The transverse-field Ising model on a polyhedron of 6 triangles and 5 quadrilaterals, at Γ = 1

With Pauli matrices on 10 sites, H = C − Γ Σ Xᵢ and C = Σ J ZᵢZⱼ over 19 bonds:
J = 1 on the path 1–2–…–10, 1–4, 1–7, 2–8, 3–8, 3–10, 4–7, 5–7, 5–10, 6–9, 8–10
Bound the lowest energy E₀.

Bounds are rounded outwards (lower ones down, upper ones up), and the values g(b) are rounded down before they are summed. Errors come from the printed bounds.

C is least, −11, in 8 configurations, such as {1,3,5,7,9} down, which frustrates 1–7, 2–8, 5–7, 8–10. So −11 − 10×1 = −21 ≤ E₀ ≤ −11. Give each site half of its bonds' energy, of size at most ½Σ|J|. Xᵢ anticommutes with that, so E₀ ≥ −4×√(1² + 1.5²) − 4×√(1² + 2²) − 2×√(1² + 2.5²) ≥ −21.541. That ignores frustration. Sharing out only 0.35C, and bounding the rest by C's minimum, E₀ ≥ −0.65×11 − 4×√(1² + 0.525²) − 4×√(1² + 0.7²) − 2×√(1² + 0.875²) ≥ −19.208.

No off-diagonal element is positive, so E₀ ≥ min Hψ/ψ over configurations, for any ψ > 0 (Barta). Take ψ = r^(C/2) with r = 0.724. If flipping site i raises C by 2bᵢ, then Hψ/ψ = Σ g(bᵢ) with g(b) = −b/2 − 0.724ᵇ, which is at least −2.699 at b = 5, −2.275 at 4, −1.88 at 3, −1.525 at 2, −1.224 at 1, −1 at 0, −0.882 at −1, −0.908 at −2, −1.136 at −3, −1.64 at −4, −2.527 at −5. The worst configuration at each value of C:
C | configurations | down spins of the worst | Hψ/ψ
−11 | 8 | {1,3,5,7,9} | 2g(4) + 2g(3) + 2g(2) + 4g(1) ≥ −16.256
−9 | 12 | {1,3,5,9} | 2g(4) + 2g(3) + 2g(2) + 2g(1) + 2g(−1) ≥ −15.572
−7 | 46 | {1,4,6,8} | g(5) + 2g(3) + g(2) + 3g(1) + 2g(0) + g(−2) ≥ −14.564
−5 | 112 | {1,3,5,7} | 2g(4) + g(2) + 4g(1) + g(0) + g(−1) + g(−3) ≥ −13.989
−3 | 160 | {1,3,5} | 2g(4) + g(3) + g(2) + g(1) + g(0) + 2g(−1) + 2g(−3) ≥ −14.215
−1 | 208 | {2,4,6} | g(4) + 2g(3) + g(1) + 2g(0) + 2g(−1) + g(−3) + g(−4) ≥ −13.799
1 | 180 | {3,7} | g(5) + g(4) + g(0) + 4g(−1) + 2g(−2) + g(−3) ≥ −12.454
3 | 114 | {1,4,6} | g(3) + g(2) + 2g(1) + g(0) + 2g(−1) + g(−2) + g(−4) + g(−5) ≥ −13.692
5 | 96 | {1,5} | g(4) + g(3) + g(0) + 3g(−1) + g(−2) + g(−3) + g(−4) + g(−5) ≥ −14.012
7 | 52 | {1,6} | 2g(3) + 3g(−1) + 2g(−2) + 2g(−4) + g(−5) ≥ −14.029
9 | 14 | {7} | g(5) + 2g(−1) + 2g(−2) + 3g(−3) + 2g(−4) ≥ −12.967
11 | 12 | {3} | g(4) + g(−1) + 2g(−2) + 4g(−3) + g(−4) + g(−5) ≥ −13.684
13 | 8 | {1} | g(3) + g(−1) + g(−2) + 3g(−3) + 3g(−4) + g(−5) ≥ −14.525
19 | 2 | {} | 4g(−3) + 4g(−4) + 2g(−5) ≥ −16.158
So Barta's bound is E₀ ≥ −16.256.

The eigenvector certifies −14.43034 ≤ E₀ ≤ −14.43033. It has mean X ≈ 0.60, and weight ≈ 0.41 on the 8 minima of C. Optimized Barta and Rayleigh bounds, with sizes counted after symmetry, and errors from that upper end relative to the 3.43033 that it gains below −11:
  log ψ ∝ C (1 parameter): −16.247 (53%) and −14.134 (8.6%)
  a weight per bond (7 parameters): −15.429 (29%) and −14.233 (5.8%)
  + ZᵢZⱼ at distance 2 (13 parameters, 0.1 s): −14.769 (9.9%) and −14.395 (1.0%)
  + all ZᵢZⱼ (15 parameters): −14.650 (6.4%) and −14.405 (0.74%)
  + any function of each bᵢ (21 parameters): −14.565 (3.9%) and −14.414 (0.48%)
Minimizing ⟨H⟩ subject only to ⟨O†O⟩ ≥ 0 needs no enumeration. It gives −15.330 (26%; 48 moments) with O spanned by 1 and single Paulis, −15.171 (22%; 119 moments) with bond ZZ too and −14.492 (1.8%; 831 moments, 1 s) with all bond strings.

The two simple lower bounds at other fields, each retuned, with wC shared out among the sites and the rest bounded by C's minimum:
Γ | w | anticommutation ≥ | r | Barta ≥ | E₀ ≤
0.25 | 0.1 | −13.06 | 0.533 | −11.80 | −11.27
3 | 1 | −35.65 | 0.866 | −33.17 | −31.46
10 | 1 | −101.86 | 0.9531 | −101.12 | −100.45